Ising model on the Shastry–Sutherland lattice, with J₁, J₂, J₃, J₄, J₇ and h

The infinite Shastry–Sutherland lattice has sites (1,−2), (−2,−1), (2,1), (−1,2), repeated with periods (6,0) and (0,6), with metric R² = x² + y². Each site has a spin σ = ±1, and H = Σ J σᵢσⱼ − Σ h σᵢ, counting each pair once, with couplings labelled by symmetry class.

class | R² | example | pairs per site
1 | 8 | (4,−1) to (2,1) | 1/2
2 | 10 | (2,1) to (−1,2) | 2
3 | 20 | (−2,−1) to (2,1) | 1
4 | 32 | (1,−2) to (5,2) | 1/2
7 | 58 | (−5,−2) to (2,1) | 2

Bound the ground-state energy per site, E₀, for (J₁, J₂, J₃, J₄, J₇, h) = (3, −3, −1, 1, 3, 3), (8, −2, 7, −5, 5, 24) and (6, −4, 2, −3, 6, 13).

With spatial averages M = ⟨σ⟩ and C = ⟨σᵢσⱼ⟩, the energy per site is E = (1/2)J₁C₁ + 2J₂C₂ + J₃C₃ + (1/2)J₄C₄ + 2J₇C₇ − hM. An inequality that holds in every state of a small cluster can be averaged over all the cluster's symmetry images. That makes it a linear constraint on these moments in any configuration, periodic or not. Below, a, b, c, … are the values on a cluster's sites, in order, and brackets give the classes of their pairs. Each step adds a constraint that the last optimum violates, and minimizes E again. The steps were picked from a wider search, with the final certificate known.

For (3, −3, −1, 1, 3, 3), E = −3M + (3/2)C₁ − 6C₂ − C₃ + (1/2)C₄ + 6C₇. Term by term, E ≥ −18 at the moments (M, C₁, C₂, C₃, C₄, C₇) = (1, −1, 1, 1, −1, −1).
On the pair a (−5,−2), b (2,1) [in class 7], L₁ = ⟨(1−a)(1−b)⟩ = 1 − 2M + C₇ ≥ 0. It was −2 at the last optimum; now linear programming gives E ≥ −15 at (0, −1, 1, 1, −1, −1).
On the triangle a (2,1), b (−1,2), c (1,4) [bc in class 1; ab, ac in 2], ⟨(b+c−a)²⟩ = 3 + 2C₁ − 4C₂ ≥ 1, as the sum is odd, so L₂ = 1 + C₁ − 2C₂ ≥ 0. It was −2; now E ≥ −12 at (0, 1, 1, 1, −1, −1).
On (−2,−1), (2,1), (5,2) [bc in 2; ab in 3; ac in 7], (a−b+c)² ≥ 1 gives L₃ = 1 − C₂ − C₃ + C₇ ≥ 0. It was −2; now E ≥ −10 at (0, 1, 1, −1, −1, −1).
On (1,−2), (2,1), (−1,2) [ab, bc in 2; ac in 3], (a−b+c)² ≥ 1 gives L₄ = 1 − 2C₂ + C₃ ≥ 0. It was −2; now E ≥ −26/3 at (0, −1/3, 1/3, −1/3, −1, −1).
On (1,−2), (5,2), (−2,5) [ab in 4; ac, bc in 7], (a+b+c)² ≥ 1 gives L₅ = 1 + C₄ + 2C₇ ≥ 0. It was −2; now E ≥ −23/3 at (0, −1/3, 1/3, −1/3, 1, −1).
On (1,−2), (2,1), (−2,5) [ab in 2; bc in 4; ac in 7], (a−b+c)² ≥ 1 gives L₆ = 1 − C₂ − C₄ + C₇ ≥ 0. It was −4/3; now E ≥ −27/4 at (1/4, 0, 1/2, 0, 0, −1/2).
On a (1,−2), b (2,1), c (5,2), d (−2,5) [ab, bc in 2; ac, bd in 4; ad, cd in 7], ⟨(a−b+c+d−1)²⟩ = 5 − 4M − 4C₂ + 4C₇ ≥ 1, so L₇ = 1 − M − C₂ + C₇ ≥ 0. It was −1/4; now E ≥ −32/5 at (1/5, −3/5, 1/5, 1/5, 1/5, −3/5).
On a (1,−2), b (−2,−1), c (2,1), d (−1,2), e (5,2), f (−2,5) [ab, ac, bd, cd, ce, df in 2; ad, bc in 3; ae, cf in 4; bf, de in a further class 6, with R² = 36; af, be, ef in 7], ⟨(a+b−c−d+2e+2f−1)²⟩ = 13 − 8M − 8C₂ − 4C₃ + 16C₇ ≥ 1, so L₈ = 3 − 2M − 2C₂ − C₃ + 4C₇ ≥ 0. It was −2/5; now E ≥ −6 at (1/3, −1/3, 1/3, 1/3, −1/3, −1/3).
The certificate is E + 6 = (3/2)L₂ + (1/2)L₅ + L₇ + L₈, in which no term is negative. From above, a search of periodic cells suggests σ = −1 only where y ≡ 1, 2, 4, 5 mod 12 (8-site cell). Per cell 2 of 4, 4 of 16, 4 of 8, 2 of 4 and 12 of 16 pairs are antiparallel, and the moments are (0, 0, 1/2, 0, 0, −1/2), so E₀ = −6.
Relative to the ordering energy (a uniformly random configuration’s energy minus this one’s), 6, the gap went 200%, 150%, 100%, 67%, 44%, 28%, 13%, 6.7%, 0, and dropping one constraint reopens it to 25% (L₂), 17% (L₅), 3.3% (L₇) or 6.7% (L₈). The simpler choice of σ = +1 everywhere has moments (1, 1, 1, 1, 1, 1), so the certificate's nonzero terms are L₅ = 4 and L₈ = 2, and it lies (1/2)·4 + 2 = 4 above the lower bound.

For (8, −2, 7, −5, 5, 24), E = −24M + 4C₁ − 4C₂ + 7C₃ − (5/2)C₄ + 10C₇. With L₁ to L₈, E ≥ −55/2 at (1, −1, 0, −1, 1, 1).
On (−2,−1), (2,1) [in class 3], L₉ = ⟨(1−a)(1−b)⟩ = 1 − 2M + C₃ ≥ 0. It was −2; now E ≥ −121/6 at (1/6, −1, 0, −2/3, 1/3, −2/3).
On (4,−1), (2,1) [in class 1], L₁₀ = ⟨(1−a)(1−b)⟩ = 1 − 2M + C₁ ≥ 0. It was −1/3; now E ≥ −39/2 at (0, −1, −1, −1, 1, −1).
On the sites of L₃, (a+b+c)² ≥ 1 gives L₁₁ = 1 + C₂ + C₃ + C₇ ≥ 0. It was −2; now E ≥ −187/10 at (1/5, −3/5, 1/5, −3/5, 1/5, −3/5).
On the sites of L₈, ⟨(2b+c+2e+f−a−d−1)²⟩ = 13 − 8M − 10C₂ + 6C₃ − 2C₄ + 10C₇ ≥ 1, so L₁₂ = 6 − 4M − 5C₂ + 3C₃ − C₄ + 5C₇ ≥ 0. It was −4/5; now E ≥ −471/26 at (3/13, −7/13, 1/13, −7/13, 5/13, −7/13).
On a (1,−2), b (−2,−1), c (4,−1), d (2,1), e (−1,2), f (5,2), add these lines, whose means follow the arrows:
  −(b + c + d + f) → −4M
  cd → C₁
  2df + cf − (ab + ad + be + de) → −C₂
  2bd + ae → 3C₃
  −af → −C₄
  2bf → 2C₇
  bc − ef → 0, in class 6
Over 2⁶ states the least sum is −4, so L₁₃ = 4 − 4M + C₁ − C₂ + 3C₃ − C₄ + 2C₇ ≥ 0. It was −8/13; now E ≥ −103/6 at (1/3, −1/3, 1/3, −1/3, 1/3, −1/3).
On a (8,−5), b (1,−2), c (4,−1), d (2,1), e (5,2), f (−2,5), add:
  −(a + b + e + f) → −4M
  cd → C₁
  −(bc + bd + ce + de) → −4C₂
  be − (ac + df) → −C₄
  ab + ae + bf + ef → 4C₇
Over 2⁶ states the least sum is −4, so L₁₄ = 4 − 4M + C₁ − 4C₂ − C₄ + 4C₇ ≥ 0. It was −2/3; now E ≥ −101/6 at (1/3, −1/3, 1/9, −1/3, 5/9, −1/3).
The certificate is E + 101/6 = (25/6)L₁ + (1/6)L₆ + (3/2)L₉ + (5/3)L₁₀ + (11/6)L₁₃ + (1/2)L₁₄. Take σ = −1 only at (−2,−7), (10,−7), (−7,−4), (1,−2), (−4,1), (2,1), (−7,2), (5,2), (10,5), (2,7), (1,10), (7,10), with periods (18,0), (0,18) (36-site cell). Per cell 12 of 18, 32 of 72, 24 of 36, 4 of 18 and 48 of 72 pairs are antiparallel, which matches the optimum, so E₀ = −101/6.
Relative to the ordering energy, 101/6, the gap went 63%, 20%, 16%, 11%, 7.6%, 2.0%, 0, and dropping one constraint reopens it to 13% (L₁), 0.30% (L₆), 4.0% (L₉), 9.9% (L₁₀), 5.4% (L₁₃) or 2.0% (L₁₄). As C₂ = 1/9 + (7/9)L₁ + (1/9)L₆ − (2/3)L₉ + (1/9)L₁₀ + (2/9)L₁₃ − (1/3)L₁₄, any configuration within ε of E₀ has 1/9 − (2/3)ε ≤ C₂ ≤ 1/9 + (2/3)ε.

For (6, −4, 2, −3, 6, 13), E = −13M + 3C₁ − 8C₂ + 2C₃ − (3/2)C₄ + 12C₇. With L₁ to L₁₄, E ≥ −127/10 at (1/5, −3/5, 0, −2/5, 1/5, −3/5).
On a (2,−5), b (−5,−2), c (2,1), d (−1,2), e (5,2), f (−2,5), add:
  −(a + b + e + f) → −4M
  −(ce + df) → −2C₂
  ab + ad + ae + bc + bf + ef → 6C₇
Over 2⁶ states the least sum is −4, so L₁₅ = 2 − 2M − C₂ + 3C₇ ≥ 0. It was −1/5; now E ≥ −527/42 at (5/21, −11/21, 5/21, −11/21, −1/7, −3/7).
On a (2,−5), b (5,−4), c (1,−2), d (7,−2), e (−2,−1), f (4,−1), g (2,1), k (8,1), l (−1,2), m (5,2), o (1,4), p (4,5), add:
  −(a + b + c + d + e + f + g + k + l + m + o + p) → −12M
  bd + fg + lo → 3C₁
  −(ab + ac + bf + ce + df + dk + el + gl + go + km + mp + op) → −12C₂
  2(af + eg + fk + gp) + bc + cl + dm + mo → 12C₃
  −3cm → −3C₄
  2(am + ck + cp + em) + al + be + dp + ko → 12C₇
Over 2¹² states the least sum is −16, so L₁₆ = 16 − 12M + 3C₁ − 12C₂ + 12C₃ − 3C₄ + 12C₇ ≥ 0. It was −16/7; now E ≥ −73/6 at (1/3, −1/3, 1/3, −1/3, −1/3, −1/3).
The certificate is E + 73/6 = (3/2)L₁₀ + L₁₄ + 2L₁₅ + (1/6)L₁₆. Take σ = −1 only where y ≡ 1, 2, 7 mod 9 (12-site cell). Per cell 6 of 6, 12 of 24, 8 of 12, 2 of 6 and 20 of 24 pairs are antiparallel, and the moments are (0, −1, 0, −1/3, 1/3, −2/3), so E₀ = −73/6.
Relative to the ordering energy, 73/6, the gap went 4.4%, 3.1%, 0, and dropping one constraint reopens it to 6.2% (L₁₀), 5.5% (L₁₄), 3.7% (L₁₅) or 3.1% (L₁₆). In this structure (1,16) and (2,7) and their periodic copies can each change at no cost, and no two share a term, so the residual entropy is at least (1/6) ln 2 per site.

The searches whose results were kept took 2 s.